Frenkel–Kontorova chain in the potential 0.4(1 − cos 2x) + 0.2(1 − cos 3x)

An infinite classical chain has atoms at real positions xᵢ, measured as phases of the substrate (radians in H), and H = Σ [W(xᵢ₊₁ − xᵢ) + V(xᵢ)], with W(d) = (d − a)²/2 and V(x) = 0.4(1 − cos 2x) + 0.2(1 − cos 3x). Bound the least energy per site, E₀, over all configurations and mean spacings, for a = 45°, 60°, 100°, 105°, 135° and 155°.

Bounds are rounded outwards (lower ones down, upper ones up). Gaps come from the printed bounds.

Give the link from x to y the energy W(y − x) + (V(x) + V(y))/2 + u(y) − u(x). For any bounded u the last two terms telescope, so the cheapest link bounds E₀ from below. The symmetry (x, y) → (−y, −x) allows an odd u, so take u = Σ bₘ sin mx, with m = 1 to n. A linear program chooses the bₘ, and interval arithmetic on a refined grid, with a bound on the curvature between its points, proves each minimum. By periodicity only |y − x − a| ≤ π matters.

For a = 45°, the trial state, from a search of periodic ones, has every x = 0°. It gives E₀ ≤ 0.30843, while states with mean steps of 51.4° and 60° lie 59% and 69% higher (such comparisons use unrounded energies, and omit rivals with periods over 7 sites, which can lie closer or slightly lower). With u = 0 a cheapest link runs from about −12° to 12°, and changes sin x by 0.42, which a chain cannot do on average. Percentages are relative to the upper bound.

n | bₘ | lower bound | gap
0 | – | 0.139 | 55%
1 | 0.2 | 0.2149 | 30%
2 | 0.4, 0.2 | 0.30836 | 0.023%

For a = 60°, the trial state takes x = 0°, 26°, 121.9°, 180°, 238.1°, 334° and repeats 360° further on, a mean step of 60°. It gives E₀ ≤ 0.48756, while states with mean steps of 51.4° and 72° lie 0.78% and 4.0% higher. With u = 0 a cheapest link runs from about −17° to 17°, and changes sin x by 0.58. A step is skipped if the linear program's unrounded optimum gains under 0.1% on the step before.

n | bₘ | lower bound | gap
0 | – | 0.245 | 50%
1 | 0.1 | 0.299 | 39%
2 | 0.184, 0.136 | 0.4512 | 7.5%
3 | – | gains under 0.1% | –
5 | not listed | 0.48309 | 0.92%
8 | not listed | 0.48746 | 0.021%

For a = 100°, the trial state takes x = 0°, 129.5°, 230.5° and repeats 360° further on, a mean step of 120°. It gives E₀ ≤ 0.42213, while states with mean steps of 102.9° and 90° lie 7.3% and 14% higher. With u = 0 a cheapest link runs from about 10° to 126°, and changes sin x by 0.64.

n | bₘ | lower bound | gap
0 | – | 0.3311 | 22%
1 | 0.07 | 0.3725 | 12%
2 | −0.014, −0.054 | 0.3854 | 8.7%
3 | 0.0423, −0.0522, −0.0886 | 0.41698 | 1.2%
5 | not listed | 0.42210 | 0.0071%

For a = 105°, the trial state takes x = 0°, 129.5°, 230.5° and repeats 360° further on, a mean step of 120°. It gives E₀ ≤ 0.39547, while states with mean steps of 102.9° and 90° lie 14% and 26% higher. With u = 0 a cheapest link runs from about 9° to 129°, and changes sin x by 0.62.

n | bₘ | lower bound | gap
0 | – | 0.3074 | 22%
1 | 0.09 | 0.3585 | 9.3%
2 | −0.011, −0.065 | 0.3764 | 4.8%
3 | 0.0062, −0.0872, −0.0767 | 0.39531 | 0.040%

For a = 135°, the trial state takes x = 0°, 129.5°, 230.5° and repeats 360° further on, a mean step of 120°. It gives E₀ ≤ 0.39547, while states with mean steps of 144° and 154.3° lie 3.7% and 10% higher. With u = 0 a cheapest link runs from about 3° to 144°, and changes sin x by 0.54.

n | bₘ | lower bound | gap
0 | – | 0.215 | 46%
1 | 0.2 | 0.284 | 28%
2 | −0.009, −0.157 | 0.3576 | 9.6%
3 | −0.0321, −0.1225, 0.0953 | 0.39438 | 0.28%
5 | not listed | 0.39520 | 0.068%

For a = 155°, the trial state takes x = 0°, 180° and repeats 360° further on, a mean step of 180°. It gives E₀ ≤ 0.29520, while states with mean steps of 154.3° and 144° lie 28% and 41% higher. With u = 0 a cheapest link runs from about 0° to 156°, and changes sin x by 0.41.

n | bₘ | lower bound | gap
0 | – | 0.1971 | 33%
1 | 0.14 | 0.2270 | 23%
2 | 0, −0.22 | 0.29518 | 0.0068%

The lower bounds took 5 s.